Klein–Gordon levels of a spinless particle in an inverse cube root, from both sides

In the continuum in three dimensions (ħ = c = 1, unit mass), (E − V)²ψ = (1 − ∇²)ψ with V = −1/r^(1/3). Bound the lowest positive E for ℓ = 0, ℓ = 1 and ℓ = 2. Errors are relative to the binding energy 1 − E.

Bounds are rounded outwards (lower ones down, upper ones up). Errors come from the printed numbers.

In each sector, and for any φ(r), completing a square gives 1 − ∇² ≥ M = 1 + φ′ + (2ℓ + 2)φ/r − φ². A solution needs (E − V)² ≥ M somewhere, and V ≤ 0, so E ≥ inf L with L = V + √M. From above, a trial energy E < 1 is at or above the level once ⟨(E − V)²⟩ ≥ 1 + ⟨p²⟩ in some state, so any reduced radial function u gives E ≤ ⟨V⟩ + √(1 + ⟨p²⟩ − ⟨V²⟩ + ⟨V⟩²). From a simple start, and with coefficients from convex optimization, each step adds the term that does best and can be rounded and proved in interval arithmetic, with near ties going to the shorter formula. A few of the others, picked by rank, are compared with it, using unrounded and uncertified optima. The tables give L at a few radii, the lower bound's error, and the time to round and prove it. Errors are measured from the middle of a validated node count's interval.

Take ℓ = 0.
1. With φ = 0.56, M = 1.12/r + 0.6864 and L ≥ 0.321, tightest at r ≈ 1.8.
2. Adding 1/(2 + r) removes 93% of the error. That gain would be 95% as large with e^(−0.5r) and 43% with e^(−0.1r). With φ = 0.76 − 0.876/(2 + r), M = 1.52/r + 0.4224 − 1.752/(r(2 + r)) + 1.33152/(2 + r) + 0.108624/(2 + r)² and L ≥ 0.3469, tightest at r ≈ 0.98 and 4.0.
3. Adding r/√(0.25 + r²) removes 77% of the error. That gain would be 88% as large with r/(0.2 + r) and 15% with r/(4 + r²). With φ = 0.65 − 0.85/(2 + r) + 0.1014r/√(0.25 + r²), φ′ + 2φ/r = 1.3/r − 0.85(4 + r)/(r(2 + r)²) + 0.2028(3 + 8r²)/(1 + 4r²)^(3/2) and L ≥ 0.34834, tightest at r ≈ 1.0 and 3.1.
4. Adding e^(−0.5r) removes 53% of the error. That gain would be 81% as large with r e^(−0.2r) and 20% with 1/(0.1 + r). With φ = 0.717 − 1.2/(2 + r) + 0.0796r/√(0.25 + r²) + 0.1146e^(−0.5r), φ′ + 2φ/r = 1.434/r − 1.2(4 + r)/(r(2 + r)²) + 0.1592(3 + 8r²)/(1 + 4r²)^(3/2) + 0.0573(4/r − 1)e^(−0.5r) and L ≥ 0.34857, tightest at r ≈ 2.6.
A node count gives 0.348775 < E < 0.348776.
step | L(0.4) | L(1.1) | L(2.2) | L(3.8) | L(6) | error | time
1 | 0.510 | 0.337 | 0.325 | 0.350 | 0.384 | 4.3% | 10 ms
2 | 0.3665 | 0.3470 | 0.3478 | 0.3470 | 0.3482 | 0.29% | 50 ms
3 | 0.34896 | 0.34839 | 0.34850 | 0.34852 | 0.35110 | 0.067% | 0.3 s
4 | 0.34866 | 0.34862 | 0.34859 | 0.34865 | 0.34867 | 0.032% | 0.3 s
u = r e^(−0.55r) has ⟨p²⟩ = 0.3025, ⟨V⟩ ≈ −0.77657 and ⟨V²⟩ ≈ 0.63437, so the root is about 1.12747 and E ≤ 0.3509 (0.33%). u = r e^(−0.602√(r² + 0.64)) has ⟨p²⟩ ≈ 0.304016, ⟨V⟩ ≈ −0.780534 and ⟨V²⟩ ≈ 0.637150, so the root is about 1.129646 and E ≤ 0.34912 (0.053%). The Schrödinger level, near 0.3685 with its rest mass, is too high by about 3.0%.

Take ℓ = 1.
1. With φ = 0.5, M = 2/r + 0.75 and L ≥ 0.487, tightest at r ≈ 4.6.
2. Adding 1/(5 + r) removes 96% of the error. That gain would be 97% as large with e^(−0.2r). With φ = 0.686 − 2.046/(5 + r), M = 2.744/r + 0.529404 − 8.184/(r(5 + r)) + 2.807112/(5 + r) − 2.140116/(5 + r)² and L ≥ 0.49847, tightest at r ≈ 3.2 and 8.4.
3. Adding r/(0.25 + r²) removes 75% of the error. That gain would be 98% as large with 1/(0.5 + r). With φ = 0.672 − 1.785/(5 + r) − 0.0722r/(0.25 + r²), M = 2.688/r + 0.548416 − 7.14/(r(5 + r)) + 2.39904/(5 + r) − 0.361/(0.25 + r²) + 0.0970368r/(0.25 + r²) − 1.401225/(5 + r)² − 0.257754r/((5 + r)(0.25 + r²)) + 0.13918716r²/(0.25 + r²)² and L ≥ 0.49886, tightest at r ≈ 2.2 and 5.9.
A node count gives 0.498987 < E < 0.498988.
step | L(1) | L(2.9) | L(4.7) | L(7.1) | L(10) | error | time
1 | 0.658 | 0.499 | 0.487 | 0.495 | 0.511 | 2.4% | 10 ms
2 | 0.5224 | 0.49852 | 0.49862 | 0.49853 | 0.49858 | 0.10% | 60 ms
3 | 0.50029 | 0.49891 | 0.49890 | 0.49893 | 0.49973 | 0.025% | 0.2 s
u = r² e^(−0.47r) has ⟨p²⟩ = 0.2209, ⟨V⟩ ≈ −0.60046 and ⟨V²⟩ ≈ 0.37026, so the root is about 1.10054 and E ≤ 0.5001 (0.22%). u = r^2.36 e^(−0.557r) has ⟨p²⟩ ≈ 0.224757, ⟨V⟩ ≈ −0.603801 and ⟨V²⟩ ≈ 0.372937, so the root is about 1.102903 and E ≤ 0.49911 (0.024%).

Take ℓ = 2.
1. With φ = 0.44, M = 2.64/r + 0.8064 and L ≥ 0.5651, tightest at r ≈ 6.9.
2. Adding 1/(5 + r) removes 97% of the error. That gain would be 98% as large with r/√(100 + r²). With φ = 0.596 − 2.023/(5 + r), M = 3.576/r + 0.644784 − 12.138/(r(5 + r)) + 2.411416/(5 + r) − 2.069529/(5 + r)² and L ≥ 0.57159, tightest at r ≈ 3.1 and 8.3.
3. Adding e^(−0.2r) removes 86% of the error. That gain would be 99% as large with r e^(−0.1r). With φ = 0.647 − 3.038/(5 + r) + 0.1378e^(−0.2r), M = 3.882/r + 0.581391 + 0.8268e^(−0.2r)/r − 0.2058732e^(−0.2r) − 18.228/(r(5 + r)) + 3.931172/(5 + r) − 0.01898884e^(−0.4r) + 0.8372728e^(−0.2r)/(5 + r) − 6.191444/(5 + r)² and L ≥ 0.571757, tightest at r ≈ 7.8.
A node count gives 0.5717848 < E < 0.5717849.
step | L(3) | L(5) | L(7.4) | L(10) | L(20) | error | time
1 | 0.6053 | 0.5704 | 0.5653 | 0.5704 | 0.6003 | 1.6% | 20 ms
2 | 0.57160 | 0.57177 | 0.57162 | 0.57171 | 0.57629 | 0.046% | 80 ms
3 | 0.571760 | 0.571813 | 0.571758 | 0.571778 | 0.571793 | 0.0065% | 0.2 s
u = r³ e^(−0.43r) has ⟨p²⟩ = 0.1849, ⟨V⟩ ≈ −0.513833 and ⟨V²⟩ ≈ 0.268817, so the root is about 1.086327 and E ≤ 0.57250 (0.17%). u = r^3.6 e^(−0.52r) has ⟨p²⟩ ≈ 0.1889892, ⟨V⟩ ≈ −0.5167191 and ⟨V²⟩ ≈ 0.2710514, so the root is about 1.0885479 and E ≤ 0.571829 (0.010%).

Without the node counts, the best bounds above put the steps from one of these levels to the next between 0.14974 and 0.15054, and between 0.07264 and 0.07297.